Sturmian bounds for H₆⁵⁺ as a piece of the body-centred cubic lattice

Nuclei 1–6, each of charge 1, are fixed at (0,1,1), (1,0,0), (2,1,1), (3,2,0), (4,3,1) and (5,2,0), in units of 2.5/√3. An electron in ℝ³, at distances r₁, …, r₆ from them, has H = −½Δ − 1/r₁ − … − 1/r₆ in atomic units. We enclose its ground energy E.

Bounds are rounded outwards (lower ones down, upper ones up), and the ratios Mv/v up for E's lower bound and down for its upper one. Gaps and percentages of −E come from the printed bounds.

The point group Ci makes the sites within {1,6}, {2,5} and {3,4} equivalent. The table gives the distances Rᵢⱼ, the potential of the other charges Zⱼ, and ⟨H⟩ (rounded up) in each nucleus's own 1s orbital. Distances, overlaps and matrices are shown rounded, but used unrounded.
site | to 1 | to 2 | to 3 | to 4 | to 5 | to 6 | Σ Zⱼ/Rᵢⱼ | 1s energy
1 | 0 | 2.5 | 2.89 | 4.79 | 6.45 | 7.5 | 1.24 | −1.72
2 | 2.5 | 0 | 2.5 | 4.08 | 6.29 | 6.45 | 1.36 | −1.83
3 | 2.89 | 2.5 | 0 | 2.5 | 4.08 | 4.79 | 1.60 | −2.07
Site 3 gives E ≤ −2.07, and merging all 6 units of charge gives E ≥ −18.

In the inner product of −½Δ + k²/2, k/rᵢ = Σₙ Pᵢₙ/n, where Pᵢₙ projects on the n² Sturmians of shell n about site i (hydrogen orbitals, all with exponent k). So H ≥ −k²/2 exactly when K = Σ ZᵢPᵢₙ/n is at most k (Birman–Schwinger). Past shell N, replacing 1/n by 1/(N+1) raises K and gives a lower bound on E, while replacing it by 0 gives an upper bound. As Σₙ Pᵢₙ = 1, either leaves a finite matrix.

For N = 1, K ≤ 3 + ½Σ ZᵢPᵢ₁, and that sum's nonzero eigenvalues are those of Mᵢⱼ = S(Rᵢⱼ)Zⱼ, with the overlap S(R) = (1+kR)e^(−kR). For a positive v, the top one lies between the least and greatest (Mv)ᵢ/vᵢ (Collatz–Wielandt). At k = 3.55, S(2.5) = 0.0014 and the rest are under 0.0005. With v = 1 the greatest ratio is 1.004. So K ≤ 3 + 1.004/2 ≤ 3.55, and E ≥ −6.30125.
For the upper bound, K ≥ Σ ZᵢPᵢ₁. At k = 1.33, S(2.5) = 0.156, S(2.89) = 0.104, S(4.08) = 0.028, S(4.79) = 0.013, S(6.29) = 0.0022, S(6.45) = 0.0018 and S(7.5) = 0.00051. Here are M, with its columns summed over equivalent sites, and a v:
M | 1,6 | 2,5 | 3,4 | v | Mv/v
1 | 1.001 | 0.157 | 0.117 | 2 | 1.332
2 | 0.157 | 1.002 | 0.184 | 2 | 1.435
3 | 0.117 | 0.184 | 1.156 | 3 | 1.355
So K reaches 1.332 ≥ 1.33, and E ≤ −0.88445.

More shells, with k tuned, give these bounds in interval arithmetic. Only functions invariant under Ci are needed, as the ground state is positive.
N | functions | tail 6/(N+1) | lower | upper | gap/(−E) | time
1 | 3 | 3 | −6.14 | −0.91 | 236% | 30 ms
2 | 15 | 2 | −3.60 | −1.26 | 106% | 30 ms
3 | 42 | 3/2 | −2.71 | −1.59 | 51% | 30 ms
4 | 90 | 6/5 | −2.42 | −1.84 | 26% | 50 ms
6 | 273 | 6/7 | −2.27 | −2.12 | 6.8% | 0.1 s
8 | 612 | 2/3 | −2.235 | −2.192 | 1.9% | 0.5 s
12 | 1950 | 6/13 | −2.225 | −2.213 | 0.54% | 6.7 s
From N = 8 to 12 the gap falls like N^−3.1. The upper bound passes site 3's −2.07 by N = 6. An uncertified Ritz calculation in 294 Gaussians gives −2.220.

A cut only misprices the weight beyond it. Here, uncertified, are the N = 12 trial state's weights ⟨Pᵢₙ⟩ in percent, the Gaussians' ⟨1/rᵢ⟩ = −∂E/∂Zᵢ, and the same derivative of the N = 2 lower bound.
site | n=1 | 2 | 3 | 4 | 5 | 6 | n>6 | ⟨1/rᵢ⟩ | at N=2
1 | 1.6 | 4.7 | 12.7 | 20.9 | 20.6 | 15.1 | 24.4 | 0.296 | 1.01
2 | 4.5 | 9.3 | 17.9 | 22.8 | 18.4 | 11.9 | 15.2 | 0.365 | 1.14
3 | 29.4 | 25.1 | 19.2 | 15.3 | 6.8 | 1.8 | 2.4 | 0.701 | 1.31
So ⟨−½Δ⟩ ≈ −2.220 + 2×0.296 + 2×0.365 + 2×0.701 ≈ 0.50. Cutting only some sites from 8 shells to 2 drops the lower bound from −2.235 to −2.642 for {1,6} (18% of −E), −2.561 for {2,5} (15%) and −2.391 for {3,4} (7.0%).

Changing the charge of {2,5}, at N = 8:
charge | E
0.25 | [−1.722, −1.694]
0.5 | [−1.888, −1.856]
0.75 | [−2.057, −2.022]
1 | [−2.235, −2.192]
1.25 | [−2.443, −2.372]
1.5 | [−2.77, −2.56]
E is concave in it, with slope −2⟨1/r₂⟩. So the chords from 1 to 0.25 and 1.25 prove 0.31 ≤ ⟨1/r₂⟩ ≤ 0.502.